SU(4) electrons at fillings 1/2, 9/10 and 7/3 of graphene's N = 2 Landau level, with Rytova–Keldysh screening

Electrons with four degenerate flavours on the infinite plane are confined to graphene's N = 2 Landau level, with ν particles per flux quantum. Lengths are in magnetic lengths ℓ, and energies in e²/ℓ. The sheet is polarizable, with screening length 0.8. The pair potential is v(r) = ∫₀^∞ exp(−z) dz/√(r² + 0.64z²), with transform v̂(k) = 2π/(k(1 + 0.8k)). The level's form factor is F = 1 − (3/4)x + (1/16)x², with x = k². We bound ε, the least interaction energy per particle less the uniform mean field, over all flavour states, in this projected model.

Bounds are rounded outwards: lower ones and their terms down, and upper ones (the trial states' energies) up. Gaps and percentages come from the printed numbers.

The guiding centres Rⱼ have a structure factor s = ⟨|Σⱼ exp(ik·Rⱼ)|²⟩/N ≥ 0, averaged over angles and without the mean density's peak. Write x = k² and [f] = ∫s f exp(−x/2) dx. A particle has on average aₘ = 2ν − 2(−1)ᵐ + [Lₘ] ≥ 0 partners of relative angular momentum m, with Laguerre's Lₘ(x). Swapping a pair's flavours gives −(−1)ᵐ, so the SU(4) generators' structure factor, also nonnegative, has moments [Lₘ]′ = 15/2 − (5/4)aₘ for even m and −15/2 + (3/4)aₘ for odd m. Pairs of holes can't be negative in number either, so aₘ ≥ 20 − 40/ν for odd m and 12 − 24/ν for even m. With U = (1 − (3/4)x + (1/16)x²)² v̂/(4π), ε = ε₀ + [U]/2, where ε₀ = −½∫U exp(−x/2) dx = −0.254884, rounded down. Since s ≥ 0, any W ≤ U has [W] ≤ [U], and any Y ≥ 0 has [Y] ≥ 0. A certificate is a W whose moment the constraints bound from below. Interval arithmetic proves each inequality for all x > 0.

ν = 1/2.
W = 0.0130975L₀ + 0.00871L₂ + 0.00694L₃ + 0.00288L₄ + 0.00008L₇ = 0.0317075 − 0.05032x + 0.04849x²/2 − 0.02126x³/6 + 0.00568x⁴/24 − 0.00168x⁵/120 + 0.00056x⁶/720 − 0.00008x⁷/5040 ≤ U
Y = 0.00001L₀ ≥ 0

x | 0.5 | 1 | 1.5 | 1.6 | 4 | 6.2 | 9 | 15
U | 0.1853 | 0.0271 | 0.0001 | 0.0003 | 0.0962 | 0.1044 | 0.0232 | 0.4579
W | 0.0122 | 0.0023 | −0.0001 | 0.0002 | 0.0408 | 0.0673 | 0.0231 | 0.2706
Y | 0.00001 | 0.00001 | 0.00001 | 0.00001 | 0.00001 | 0.00001 | 0.00001 | 0.00001

So [W] − [Y]′ = 0.03526 − 0.063415ν + 0.01311a₀ + 0.00871a₂ + 0.00694a₃ + 0.00288a₄ + 0.00008a₇, and ε ≥ −0.25489 + 0.00177 = −0.25312.

ν = 9/10. No short certificate was found that gains much.

ν = 7/3. No short certificate was found that gains much.

Upper bounds come from Hartree–Fock states with full flavours and one partly filled. Uniform occupation f of a flavour gives its particles fε₀.

State | ν = 1/2 | ν = 9/10 | ν = 7/3
uniform occupation | −0.1274 | −0.2293 | −0.2306
stripes | −0.2255 (period 5.6) | −0.2440 (period 7.1) | −0.2486 (period 5.6)
triangular Wigner crystal | −0.2168 | −0.2476 (of holes) | −0.2489
triangular crystal of 2-particle bubbles | −0.2259 | −0.2396 (of holes) | −0.2502
triangular crystal of 3-particle bubbles | −0.2267 | – | −0.2479
triangular crystal of 4-particle bubbles | −0.2214 | – | −0.2443

Optimized lower bounds follow, first from the pair constraints up to a given m, and last with one group of them left out.

Constraints | ν = 1/2 | ν = 9/10 | ν = 7/3 | Time
s ≥ 0 alone | −0.2549 | −0.2549 | −0.2549 | –
m ≤ 1 | −0.2549 | −0.2549 | −0.2549 | 0.04 s
m ≤ 3 | −0.2546 | −0.2549 | −0.2549 | 0.04 s
m ≤ 5 | −0.2534 | −0.2549 | −0.2549 | 0.08 s
m ≤ 7 | −0.2531 | −0.2549 | −0.2549 | 0.09 s
m ≤ 11 | −0.2530 | −0.2549 | −0.2549 | 0.2 s
m ≤ 15 | −0.2530 | −0.2549 | −0.2549 | 0.2 s
m ≤ 19 | −0.2530 | −0.2549 | −0.2549 | 0.2 s
m ≤ 19 without aₘ ≥ 0 | −0.2549 | −0.2549 | −0.2549 | –
m ≤ 19 without the flavour channel | −0.2530 | −0.2549 | −0.2549 | –
m ≤ 19 without hole pairs | – | – | −0.2549 | –

With gaps relative to the best trial energy:
At ν = 1/2, −0.2530 ≤ ε ≤ −0.2267 (12%); at maximal polarization, the pair constraints of the one partly filled flavour give ε ≥ −0.2524.
At ν = 9/10, −0.2549 ≤ ε ≤ −0.2476 (2.9%); at maximal polarization, the pair constraints of the one partly filled flavour give ε ≥ −0.2483.
At ν = 7/3, −0.2549 ≤ ε ≤ −0.2502 (1.9%); at maximal polarization, the pair constraints of the one partly filled flavour give ε ≥ −0.2534.

The first amplitudes at the relaxations' optima are uncertified, and 0 means under 0.0005. They're left out for ν = 9/10 and ν = 7/3.

m | 0 | 1 | 2 | 3 | 4 | 5 | 6 | 7
pseudopotential Vₘ | 0.435 | 0.354 | 0.329 | 0.295 | 0.260 | 0.230 | 0.208 | 0.192
ν = 1/2: aₘ with pair constraints | 0 | 1.88 | 0 | 0 | 0 | 1.46 | 4.21 | 0
in the best trial state | 0 | 1.71 | 0 | 1.52 | 0 | 1.71 | 0 | 2.18